Magnetization steps of spins 5/2 on a triakis tetrahedron

All 8 sites have spin s = 5/2. H = Σ J Sᵢ·Sⱼ over 18 bonds:
J = 1 on the path 1–2–…–8, 1–4, 1–7, 2–4, 2–6, 2–7, 2–8, 3–6, 4–6, 4–7, 5–7, 6–8
Bound the lowest energy E(S) of each total spin. With M the total Sᶻ, which M are provably the ground state's in H − hM?

Bounds on E(S) are rounded outwards (lower ones down, upper ones up), and the largest ε is rounded up. Gaps, steps and percentages come from the printed numbers.

The polarized state has E(20) = 18×6.25 = 112.5. A magnon Σ uᵢS⁻ᵢ lowers this by ε if εuᵢ = Σⱼ J sⱼ(uᵢ − uⱼ). Here Σⱼ J sⱼ is 7.5 on {1,3,5,8} and 15 on {2,4,6,7}, which leads to ε(ε − 15)(ε² − 25ε + 125)³ = 0. The largest ε is the top root of ε² − 25ε + 125, just under 18.0902 (3-fold). With each spin split into 2s spins 1/2, magnons are bosons whose hard cores and SᶻSᶻ repulsion (J > 0) only raise the energy, so E(20 − k) ≥ 112.5 − 18.0902k, and ε is the saturation field.

For S = 4, split H − 1.5M into solvable pieces and their symmetry images, whose minima add up to a lower bound. S(A) sums the spins on the sites A, and a ⊗ b → c gives the sizes of two spins and of their sum. M′ is a piece's own M:
  0.25 S(1,2,4,7)² is least at spin 0: 0.25×0 = 0; likewise S(2,3,4,6)², S(2,6,7,8)² and S(4,5,6,7)²
  0.25 S(1,3)·S(2,4) − 0.5M′ is least at 5 ⊗ 5 → 1: 0.25×(−29) − 0.5×1 = −7.75 [6 images]
Bonds in several pieces get their full J: 0.5 + 2×0.25 = 1 on 1–2; 2×0.5 = 1 on 2–4 (and bonds equivalent by symmetry). The pieces' fields total 3×0.5 = 1.5 on every site. Subtract the squares' s(s+1) terms, 35. The sum is −6×7.75 − 35 = −81.5, so at M = S, E(S) ≥ −81.5 + 1.5S.

A moment bound minimizes ⟨H⟩ requiring only ⟨O†O⟩ ≥ 0 for spin polynomials O of a given degree (at degree 3, scalars and vectors on connected sites), and that S² acts as S(S+1) in the moments used. From degree 2 it also uses two facts about a sector's lowest state: ⟨[H, Sᵢ·Sⱼ×Sₖ]⟩ = 0, and ⟨[O, [H, O]]⟩ ≥ 0 for O = Σ c Sᵢ·Sⱼ. At S = 4 the sizes are 4 (<0.1 s), 36 (<0.1 s) and 211 (0.2 s) moments. Certified bounds on E(S), with the pieces retuned for each S:
S | multiplets | magnons ≥ | pieces ≥ | degree 1 ≥ | degree 2 ≥ | degree 3 ≥ | trial ≤
19 | 7 | 94.40 | 92.50 | 77.18 | 94.35 | 94.40 | 94.41
18 | 28 | 76.31 | 73.21 | 60.59 | 77.24 | 77.31 | 77.32
17 | 84 | 58.22 | 54.64 | 45.04 | 61.15 | 61.23 | 61.28
16 | 210 | 40.13 | 37.89 | 30.53 | 46.09 | 46.20 | 46.24
15 | 462 | 22.04 | 22.10 | 17.06 | 32.06 | 32.20 | 32.29
14 | 916 | 3.95 | 7.13 | 4.63 | 19.07 | 19.25 | 19.33
13 | 1660 | −14.14 | −6.50 | −6.74 | 7.11 | 7.33 | 7.45
12 | 2779 | −32.23 | −18.60 | −17.06 | −3.81 | −3.54 | −3.43
11 | 4333 | −50.32 | −29.82 | −26.32 | −13.69 | −13.36 | −13.20
10 | 6328 | −68.41 | −40.00 | −34.52 | −22.53 | −22.12 | −21.95
9 | 8680 | −86.50 | −49.07 | −41.64 | −30.31 | −29.81 | −29.61
8 | 11,200 | −104.59 | −57.00 | −47.69 | −36.93 | −36.43 | −36.23
7 | 13,600 | −122.68 | −63.89 | −52.65 | −42.44 | −41.97 | −41.70
6 | 15,520 | −140.77 | −69.43 | −56.50 | −46.86 | −46.41 | −46.14
5 | 16,576 | −158.86 | −73.25 | −59.24 | −50.18 | −49.74 | −49.44
4 | 16,429 | −176.95 | −75.50 | −60.83 | −52.40 | −51.97 | −51.73
3 | 14,875 | −195.04 | −76.50 | −61.24 | −53.50 | −53.07 | −52.74
2 | 11,900 | −213.13 | −76.50 | −60.41 | −53.44 | −53.03 | −52.76
1 | 7700 | −231.22 | −76.50 | −58.20 | −52.19 | −51.81 | −51.47
0 | 2666 | −249.31 | −76.50 | −52.51 | −49.66 | −49.46 | −49.29
At S = 0 the degree 3 minimization didn't converge, so that bound holds but may be needlessly low.

Relative to the spectrum's width, about 112.5 + 52.76 = 165.26, the worst gaps to the trial energies are 121% for magnons (at S = 0), 16% for pieces (at S = 0), 10% for degree 1 (at S = 19), 0.46% for degree 2 (at S = 3) and 0.21% for degree 3 (at S = 1).

M = S is lowest wherever its trial energy − hS is below the lower bound − hS′ of every other spin S′. That proves these steps below saturation:
  M = 3 between h = −52.74 + 53.03 = 0.29 and −51.97 + 52.74 = 0.77
  M = 4 between h = −51.73 + 53.07 = 1.34 and −49.74 + 51.73 = 1.99
  M = 5 between h = −49.44 + 51.97 = 2.53 and −46.41 + 49.44 = 3.03
  M = 6 between h = −46.14 + 49.74 = 3.6 and −41.97 + 46.14 = 4.17
  M = 7 between h = −41.7 + 46.41 = 4.71 and −36.43 + 41.7 = 5.27
  M = 8 between h = −36.23 + 41.97 = 5.74 and −29.81 + 36.23 = 6.42
  M = 9 between h = −29.61 + 36.43 = 6.82 and −22.12 + 29.61 = 7.49
  M = 10 between h = −21.95 + 29.81 = 7.86 and −13.36 + 21.95 = 8.59
  M = 11 between h = −13.2 + 22.12 = 8.92 and −3.54 + 13.2 = 9.66
  M = 12 between h = −3.43 + 13.36 = 9.93 and 7.33 + 3.43 = 10.76
  M = 13 between h = 7.45 + 3.54 = 10.99 and 19.25 − 7.45 = 11.8
  M = 14 between h = 19.33 − 7.33 = 12 and 32.2 − 19.33 = 12.87
  M = 15 between h = 32.29 − 19.25 = 13.04 and 46.2 − 32.29 = 13.91
  M = 16 between h = 46.24 − 32.2 = 14.04 and 61.23 − 46.24 = 14.99
  M = 17 between h = 61.28 − 46.2 = 15.08 and 77.31 − 61.28 = 16.03
  M = 18 between h = 77.32 − 61.23 = 16.09 and 94.4 − 77.32 = 17.08
  M = 19 between h = 94.41 − 77.31 = 17.1 and 112.5 − 94.41 = 18.09
The widest of these, at 9/10 of the full M, spans 5.5% of the saturation field. With the upper and lower bounds swapped, the same test shows that S = 0 and 1 are never lowest at any h ≥ 0. The table leaves M = 2 undecided.